Lower bounds from smaller clusters, for a negative biexciton with hole masses 5 and 1.5 and electron masses 5, 3 and 1

Five point charges move in continuous three-dimensional space, with H = Σ pᵢ²/2mᵢ + Σᵢ<ⱼ qᵢqⱼ/rᵢⱼ and ħ = 1. Particles 1 to 5 have charges +1, −1, −1, +1, −1 and masses 5, 5, 3, 1.5, 1. E is the bottom of the spectrum, at zero total momentum. Labels such as 12 name groups of particles. Bound E by splitting H.

Bounds are rounded outwards (lower ones down, upper ones up), with each ν in the sums over pairs rounded down. Gaps, and percentages of them, come from the printed numbers.

If H is split into pieces, E is at least the sum of their ground energies. An attraction −g/r with kinetic energy νk²/2, where the momentum k is conjugate to the separation, has the ground energy −g²/(2ν). An isolated pair has ν = 1/mᵢ + 1/mⱼ:
attracting pairs | g | ν | energy alone
12 | 1 | 0.4 | −1.25
13 | 1 | 8/15 | −0.9375
15 | 1 | 1.2 | −5/12
24 | 1 | 13/15 | −15/26
34 | 1 | 1 | −0.5
45 | 1 | 5/3 | −0.3

Drop the repulsions (14, 23, 25, 35) and divide each particle's kinetic energy equally among its attractions. Rounded down, the pairs get ν₁₂ = 1/6; ν₁₃ = 7/30; ν₁₅ = 17/30; ν₂₄ = 0.3222; ν₃₄ = 7/18; ν₄₅ = 13/18, so E ≥ −½[1/(1/6) + 1/(7/30) + 1/(17/30) + 1/0.3222 + 1/(7/18) + 1/(13/18)] ≥ −9.5551. Better, particle 1 gives 0.76 to 12 and 0.24 to 13; 2 gives 0.99 to 12 and 0.01 to 24; 3 gives 0.9 to 13 and 0.1 to 34; 4 gives 0.52 to 24 and 0.48 to 34; 5 gives 0.5 to 15 and 0.5 to 45. Then ν₁₂ = 0.35; ν₁₃ = 0.348; ν₁₅ = ν₄₅ = 0.5; ν₂₄ = 0.3486; ν₃₄ = 0.3533, and E ≥ −½[1/0.35 + 1/0.348 + 2 × 1/0.5 + 1/0.3486 + 1/0.3533] ≥ −7.7149.

At zero total momentum p₁ can be eliminated, and any combination Σcₙpₙ with cⱼ − cᵢ = 1 (and c₁ = 0) is conjugate to the separation of i and j. A semidefinite program picks
k₁₂ = p₂ + 0.348p₃ + 0.552p₄ + 0.39p₅, ν₁₂ = 0.345
k₁₃ = 0.239p₂ + p₃ + 0.432p₄ + 0.286p₅, ν₁₃ = 0.417
k₁₅ = 0.09p₂ + 0.097p₃ + 0.175p₄ + p₅, ν₁₅ = 0.716
k₂₄ = −0.199p₂ + 0.125p₃ + 0.801p₄ + 0.162p₅, ν₂₄ = 0.518
k₃₄ = 0.08p₂ − 0.324p₃ + 0.676p₄ + 0.132p₅, ν₃₄ = 0.552
k₄₅ = −0.031p₂ − 0.041p₃ − 0.311p₄ + 0.689p₅, ν₄₅ = 0.784
To three decimals, Σνk² is 0.399p₂² + 0.533p₃² + 0.865p₄² + 1.198p₅² + 0.4p₂·p₃ + 0.399p₂·p₄ + 0.4p₂·p₅ + 0.399p₃·p₄ + 0.401p₃·p₅ + 0.399p₄·p₅, and twice the kinetic energy is 0.4p₂² + 0.533p₃² + 0.867p₄² + 1.2p₅² + 0.4p₂·p₃ + 0.4p₂·p₄ + 0.4p₂·p₅ + 0.4p₃·p₄ + 0.4p₃·p₅ + 0.4p₄·p₅. Unrounded, the latter minus the former is positive semidefinite. So E ≥ −½[1/0.345 + 1/0.417 + 1/0.716 + 1/0.518 + 1/0.552 + 1/0.784] ≥ −5.8555.

A triple can also keep part of a repulsion. Each takes a positive part of the kinetic form, which fixes its three ν (rounded here, with their shares of the isolated values; the rest of each is spent in triples that lack that pair). Its energy is at least inf (hφ)/φ for its Hamiltonian h and any φ > 0 (Barta). Here log φ is a polynomial of 255 terms in compactified distances, and Bernstein expansions verify the infimum. With optimized shares:
123: potential −0.46/r₁₂ − 0.57/r₁₃ + 0.61/r₂₃, with ν₁₂ = 0.1751 (44%), ν₁₃ = 0.2688 (50%), ν₂₃ = 0.0302 (5.7%). Its pair 12 alone would have −0.6042, and the triple is above −0.60964.
125: potential −0.24/r₁₂ − 0.58/r₁₅ + 0.58/r₂₅, with ν₁₂ = 0.08933 (22%), ν₁₅ = 0.52170 (43%), ν₂₅ = 0.17928 (15%). Its pair 12 alone would have −0.3224, and the triple is above −0.32723.
135: potential −0.16/r₁₃ − 0.3/r₁₅ + 0.39/r₃₅, with ν₁₃ = 0.08047 (15%), ν₁₅ = 0.28290 (24%), ν₃₅ = 0.06161 (4.6%). Its pair 13 alone would have −0.1591, and the triple is above −0.16041.
124: potential −0.3/r₁₂ − 0.44/r₂₄ + 0.47/r₁₄, with ν₁₂ = 0.1289 (32%), ν₂₄ = 0.2773 (32%), ν₁₄ = 0.0281 (3.2%). Its pair 12 alone would have −0.3491, and the triple is above −0.35292.
134: potential −0.27/r₁₃ − 0.35/r₃₄ + 0.39/r₁₄, with ν₁₃ = 0.1628 (31%), ν₃₄ = 0.2735 (27%), ν₁₄ = 0.0143 (1.7%). Its pair 13 alone would have −0.2239, and the triple is above −0.22490.
234: potential −0.31/r₂₄ − 0.33/r₃₄ + 0.39/r₂₃, with ν₂₄ = 0.2510 (29%), ν₃₄ = 0.2844 (28%), ν₂₃ = 0.0020 (0.38%). Its pair 34 alone would have −0.1915, and the triple is above −0.19294.
245: potential −0.25/r₂₄ − 0.4/r₄₅ + 0.42/r₂₅, with ν₂₄ = 0.1796 (21%), ν₄₅ = 0.4597 (28%), ν₂₅ = 0.0646 (5.4%). Its pair 45 alone would have −0.1740, and the triple is above −0.17591.
345: potential −0.32/r₃₄ − 0.48/r₄₅ + 0.61/r₃₅, with ν₃₄ = 0.2427 (24%), ν₄₅ = 0.5462 (33%), ν₃₅ = 0.0607 (4.6%). Its pair 34 alone would have −0.2110, and the triple is above −0.21175.
145: potential −0.12/r₁₅ − 0.12/r₄₅ + 0.14/r₁₄, with ν₁₅ = 0.1518 (13%), ν₄₅ = 0.1625 (9.8%), ν₁₄ = 0.0002 (0.023%). Its pair 15 alone would have −0.04743, and the triple is above −0.04864.
So E ≥ −0.60964 − 0.32723 − 0.16041 − 0.35292 − 0.22490 − 0.19294 − 0.17591 − 0.21175 − 0.04864 ≥ −2.3044.

From above, 300 correlated Gaussians give E ≤ −1.7502, in ball arithmetic. Relative to that energy:
pieces | E ≥ | gap | seconds
pairs, equal shares | −9.5551 | 446% | –
pairs, tuned shares | −7.7149 | 341% | –
pairs, mixed momenta | −5.8555 | 235% | 0.03
triples | −2.3044 | 32% | 170
Thus −2.3044 ≤ E ≤ −1.7502, from the row for triples. Triples close 87% of the gap that pairs leave.

The rest is uncertified. The triples' own trial energies add up to −2.2833, so up to about 3.8% of their gap comes from bounding them, and the rest from the splitting. With the repulsions dropped, the best triples would give about −5.68. In the Gaussian state the repulsion is 0.202 (14), 0.213 (23), 0.00447 (25) and 0.00447 (35), or 10% of the pairs' gap of 4.1053. Each triple's mean in that state exceeds its bound. The last column is the loss, relative to |E|, of the best splitting without that triple and its copies.
triple | mean | excess, over all copies | loss without it
123 | −0.58305 | 0.02659 | 29%
125 | −0.29584 | 0.03139 | 9.9%
135 | −0.02771 | 0.13270 | 4.5%
124 | −0.33102 | 0.02190 | 13%
134 | −0.19161 | 0.03329 | 8.1%
234 | −0.16713 | 0.02581 | 8.8%
245 | −0.00027 | 0.17564 | 5.8%
345 | −0.18108 | 0.03067 | 8.0%
145 | 0.02744 | 0.07608 | 1.7%

The relaxations' optimal ⟨1/r⟩, beside the Gaussian state's:
pairs | coupling | pairs' optimum | triples' optimum | Gaussians
12 | −1 | 2.90 | 1.5 | 2.47
13 | −1 | 2.40 | 1.0 | 0.243
14 | +1 | dropped | 0.15 | 0.202
15 | −1 | 1.40 | 0.50 | 0.00447
23 | +1 | dropped | 0.13 | 0.213
24 | −1 | 1.93 | 0.71 | 0.214
25 | +1 | dropped | 0.022 | 0.00447
34 | −1 | 1.81 | 0.64 | 0.993
35 | +1 | dropped | not resolved | 0.00447
45 | −1 | 1.28 | 0.45 | 0.00447